Sums of squares for the gap of a qubit chain with a matrix-product ground state

On an infinite chain with the states |0⟩, |1⟩, Ω has amplitudes ⋯A(s₁)A(s₂)⋯, where
A(0) = [[1,−1], [−1,1]]
A(1) = [[1,−1], [−1,−1]]
In H = Σhᵢ, each h projects 3 adjacent sites on the kernel of their density matrix in Ω. Bound the bulk gap Δ.

All bounds are rounded outwards (lower ones down, upper ones up). The percentage width comes from the printed bounds, as does the percentage after “at least”, which is rounded down.

The entries of A(s₁)A(s₂)A(s₃) give the 3-site states that occur in Ω:
(1,1): 4|000⟩ + 4|001⟩ + 2|010⟩ + 2|011⟩ + 4|100⟩ + 4|101⟩ + 2|110⟩ + 2|111⟩
(1,2): −4|000⟩ − 2|010⟩ − 2|011⟩ − 4|100⟩ − 2|110⟩ − 2|111⟩
(2,1): −4|000⟩ − 4|001⟩ − 2|010⟩ − 2|011⟩ − 2|110⟩ − 2|111⟩
(2,2): 4|000⟩ + 2|010⟩ + 2|011⟩ + 2|110⟩ − 2|111⟩
They span 4 of 8 dimensions. Products of length 2 span all 2×2 matrices and 3 sites have exactly 4 zero-energy states. So on any longer stretch those differ only by their end indices, and Ω is the infinite chain's only one. The range of h is the orthogonal complement, spanned by these orthogonal vectors (squared norms in brackets):
φ₁ = |010⟩ − |011⟩ (2)
φ₂ = |000⟩ − |010⟩ − |011⟩ (3)
φ₃ = |001⟩ + |100⟩ − |101⟩ − |110⟩ − |111⟩ (5)
φ₄ = 10|000⟩ − 6|001⟩ + 5|010⟩ + 5|011⟩ − 6|100⟩ + 6|101⟩ − 24|110⟩ + 6|111⟩ (870)

The transfer map E(X) = ΣA(s)XA(s)ᵀ is [[2,−2,−2,2], [−2,0,2,0], [−2,2,0,0], [2,0,0,2]] on X₁₁,X₁₂,X₂₁,X₂₂. From (x + 2)(x − 2)(x² − 4x − 8) = 0 its top eigenvalue is λ = 2 + 2√3, with left eigenvector L = [[1,−0.5774], [−0.5774,0.5774]] and right R = [[1,−0.5774], [−0.5774,0.5774]]. The next in modulus is 2, so the correlation length is 0.995.

Upper bound. Superpose, with phases zˣ = e^(ikx), the states in which site x has B in place of A, where B(0) = 0, B(1) = e₂₂ in matrix units eᵢⱼ. A term of H feels only the copies with B under it, and each φ contributes (from unrounded λ, L and R, here and below):
φ | N = ⟨φ|BAA + zABA + z²AAB⟩ | tr(N†LNR)/‖φ‖²
φ₁ | −2ze₁₂ + 2ze₂₂ | 3.1547
φ₂ | −2ze₁₁ + 2ze₂₁ | 3.6427
φ₃ | −2ze₁₁ − 2ze₂₁ | 0.33812
φ₄ | −8ze₁₁ + 30ze₁₂ − 28ze₂₁ + 30ze₂₂ | 0.68360
The sum 7.819, over λ³tr(LR) = 326.3, is the energy per site: 0.02396 at k = π. Less their component 0.0610 along Ω, copies 0,1,2,3 sites apart overlap by 0.0268, −0.00372, 0.00445, −0.000730, and the Fourier sum of all overlaps is the squared norm per site, 0.04639. So Δ ≤ 0.517. The single mode Σₓe^(ikx)(Oₓ − ⟨O⟩)Ω with O = |1⟩⟨0| and k = π gives 0.555. Optimizing B on 1, 2, 3, 4, 5, 6 sites (4, 8, 16, 32, 64, 128 parameters, 0.09 s) gives Δ ≤ 0.5165, 0.5165, 0.51559, 0.51559, 0.51551, 0.51551 at k = π.

A short certificate, checked exactly, is M = 0.2{h₁,h₂} + 0.35{h₂,h₃} + 0.35{h₃,h₄} + 0.1{h₄,h₅} + 0.3{h₁,h₃} + 0.4{h₂,h₄} + 0.3{h₃,h₅} + 0.5{h₁,h₄} + 0.5{h₂,h₅} + {h₁,h₅} + 0.1h₁ + 0.18h₂ + 0.27h₃ + 0.18h₄ + 0.1h₅ ≥ 0, with h² = h. The anticommutators have total weight 1 at each distance up to 4, as in H², and farther terms commute and have products ≥ 0. So the translates of M add up to at most H² − 0.17H, and Δ ≥ 0.17.

Lower bounds. Let εₘ be the least nonzero level of m consecutive terms with open ends. Terms more than 2 apart commute, so their products are ≥ 0, and ‖h‖ ≤ 1. Squaring the block and adding its translates, as Knabe did, then gives Δ ≥ (mεₘ − 2²)/(m − 2), which no length below makes positive. More flexibly, a semidefinite program makes Σᵢⱼhᵢhⱼ/(m − |i − j|) − γΣhᵢ/m + Y⊗1 − 1⊗Y ≥ 0 on the block, where Y acts on the excited states of m − 1 terms, within each class of strings that they connect. Over all translates Y cancels and only distant products are missing, so H² ≥ γH and Δ ≥ γ.
m | largest matrix | εₘ ≥ | unknowns in Y | γ | seconds
3 | 32 | 0.4119 | 78 | 0.148 | 0.03
4 | 64 | 0.3883 | 406 | 0.444 | 0.1
5 | 128 | 0.3905 | 1830 | 0.5129 | 2
6 | 256 | 0.4250 | 7750 | 0.51483 | 65
7 | 512 | 0.4598 | – | not run | 0.1

What mattered at m = 5. Each version of that inequality is limited by a worst block state (uncertified), whose products at distance 0, 1, … add up to about the best γ, in units of its energy. With Y = 0 it has 15.9, 14.6, 39.0, 14.6, 15.9% of its energy on successive terms, whereas Y forces equal shares.
version | products by distance | γ
Y = 0 | 1.000, −0.260, −0.686, 0.055, 0.006 | 0.114
no products beyond distance 2 | 1.000, −0.260, −0.547 | 0.193
full | 1.000, −0.197, −0.305, 0.011, 0.004 | 0.5129

So 0.51483 ≤ Δ ≤ 0.51551, a width of 0.13% of the upper bound. The level ε₇ ≤ 0.4599, with 9, 10, 23, 16, 23, 10, 9% of its energy on successive terms, lies at least 10% below Δ: the ends put it inside the bulk gap. A ring of 14 sites has gap 0.515 (uncertified).